Low levels of a sum of two powers, bounded by tangent power laws

In the continuum in three dimensions, H = −∇² + V(r) (ħ = 1, mass ½), with V(r) = r^(3/2) − 15/r. A level (n,ℓ) has n radial nodes and angular momentum ℓ. Bound (0,0), (0,1), (1,0), (0,2), (1,1), (0,3), (2,0), (2,1) and (1,3), with errors relative to each level's kinetic energy.

Bounds are rounded outwards (lower ones down, upper ones up). Errors and gaps come from the printed numbers.

Here V′ = 15/r² + 1.5√r is positive, and V″ = 0.75/√r − 30/r³. If V is a convex function of h(r), each tangent c + a h lies below V and bounds every level from below, by min–max. Concavity gives upper bounds. Any contact radius t is valid. The tables round the best t, and give the tangent's a and c, the level in the potential a h, and the bound that results. Errors are measured from the middle of the node count's intervals, in the last table.

For h = −1/r, rV″ + 2V′ = 3.75√r is positive, so V is convex in h. Then a = 15 + 1.5t^(5/2) and c = 2.5t^(3/2). The Coulomb levels give E ≥ c − 0.25a²/N², with N = n + ℓ + 1. This is best where t³V′ = 15t + 1.5t^(7/2) equals 2N².
level | N | t | a | c | level of a h | lower | error
(0,0) | 1 | 0.133 | 15.00968 | 0.1213 | −56.3226 | −56.202 | 0.092%
(0,1) | 2 | 0.52 | 15.2925 | 0.937 | −14.616 | −13.68 | 1.2%
(1,0) | 2 | 0.52 | 15.2925 | 0.937 | −14.616 | −13.68 | 2.4%
(0,2) | 3 | 1.07 | 16.776 | 2.767 | −7.818 | −5.06 | 4.2%
(1,1) | 3 | 1.07 | 16.776 | 2.767 | −7.818 | −5.06 | 9.2%
(0,3) | 4 | 1.61 | 19.934 | 5.107 | −6.209 | −1.11 | 6.6%
(2,0) | 3 | 1.07 | 16.776 | 2.767 | −7.818 | −5.06 | 12%
(2,1) | 4 | 1.61 | 19.934 | 5.107 | −6.209 | −1.11 | 21%
(1,3) | 5 | 2.1 | 24.586 | 7.608 | −6.045 | 1.56 | 19%

For h = r², rV″ − V′ = −45/r² − 0.75√r is negative, so V is concave in h. Then a = 7.5/t³ + 0.75/√t and c = 0.25t^(3/2) − 22.5/t. The oscillator gives E ≤ c + M√a, with M = 4n + 2ℓ + 3. This is best where t³V′ = 15t + 1.5t^(7/2) equals 0.5M².
level | M | t | a | c | level of a h | upper | error
(0,0) | 3 | 0.3 | 279.1 | −74.96 | 50.12 | −24.8 | 56%
(0,1) | 5 | 0.79 | 16.056 | −28.31 | 20.03 | −8.2 | 36%
(1,0) | 7 | 1.35 | 3.694 | −16.27 | 13.45 | −2.8 | 70%
(0,2) | 7 | 1.35 | 3.69381 | −16.275 | 13.454 | −2.82 | 23%
(1,1) | 9 | 1.85 | 1.7359 | −11.533 | 11.858 | 0.33 | 52%
(0,3) | 9 | 1.85 | 1.7359 | −11.533 | 11.858 | 0.33 | 15%
(2,0) | 11 | 2.3 | 1.1110 | −8.911 | 11.594 | 2.69 | 74%
(2,1) | 13 | 2.6 | 0.89185 | −7.606 | 12.277 | 4.68 | 53%
(1,3) | 13 | 2.6 | 0.89185 | −7.606 | 12.277 | 4.68 | 27%

For h = r^(3/2), rV″ − V′/2 = −37.5/r² is negative, so V is concave in h. Then a = 10/t^(5/2) + 1 and c = −25/t. By scaling, E ≤ c + ε a^(4/7), where ε is a node-count bound for −∇² + r^(3/2).
level | ε | t | a | c | level of a h | upper | error
(0,0) | 2.7081 | 0.28 | 242.05 | −89.29 | 62.36 | −26.9 | 52%
(0,1) | 4.2509 | 0.76 | 20.86 | −32.89 | 24.12 | −8.7 | 32%
(1,0) | 5.5857 | 1.27 | 6.502 | −19.69 | 16.28 | −3.4 | 66%
(0,2) | 5.7052 | 1.32 | 5.9953 | −18.939 | 15.876 | −3.06 | 20%
(1,1) | 6.9661 | 1.77 | 3.3992 | −14.124 | 14.016 | −0.10 | 48%
(0,3) | 7.1001 | 1.82 | 3.2378 | −13.736 | 13.894 | 0.16 | 13%
(2,0) | 8.2269 | 2.2 | 2.3930 | −11.364 | 13.545 | 2.19 | 69%
(2,1) | 9.521 | 2.6 | 1.9174 | −9.615 | 13.811 | 4.20 | 47%
(1,3) | 9.6237 | 2.6 | 1.9174 | −9.615 | 13.960 | 4.35 | 22%

A validated node count gives the true levels. They are shown with the gap between the best bounds above, the uncertified kinetic energy and mean radius, and the local power 1 + rV″/V′ there:
level | E between | envelope gap | ⟨T⟩ | ⟨r⟩ | power
(0,0) | −56.1501 and −56.1500 | 52% | 56.4 | 0.200 | −1.00
(0,1) | −13.495 and −13.494 | 33% | 14.9 | 0.644 | −0.92
(1,0) | −13.322 and −13.321 | 68% | 15.1 | 0.774 | −0.87
(0,2) | −4.721 and −4.720 | 24% | 8.18 | 1.20 | −0.66
(1,1) | −4.258 and −4.257 | 57% | 8.74 | 1.42 | −0.52
(0,3) | −0.682 and −0.681 | 19% | 6.53 | 1.73 | −0.29
(2,0) | −4.018 and −4.017 | 80% | 9.06 | 1.54 | −0.43
(2,1) | 0.557 and 0.558 | 68% | 7.76 | 2.14 | 0.003
(1,3) | 2.880 and 2.881 | 41% | 6.78 | 2.38 | 0.17

Of the eight steps between these levels in order of energy, the envelopes prove (0,0) < (0,1). Convexity in −1/r itself (Baumgartner–Grosse–Martin) puts (1,0) above (0,1), (1,1) above (0,2) and (2,0) above (1,1), in fact by 0.17, 0.46 and 0.24. Concavity in r² puts (1,0) below (0,2), (1,1) below (0,3) and (2,1) below (1,3), in fact by 8.6, 3.6 and 2.3.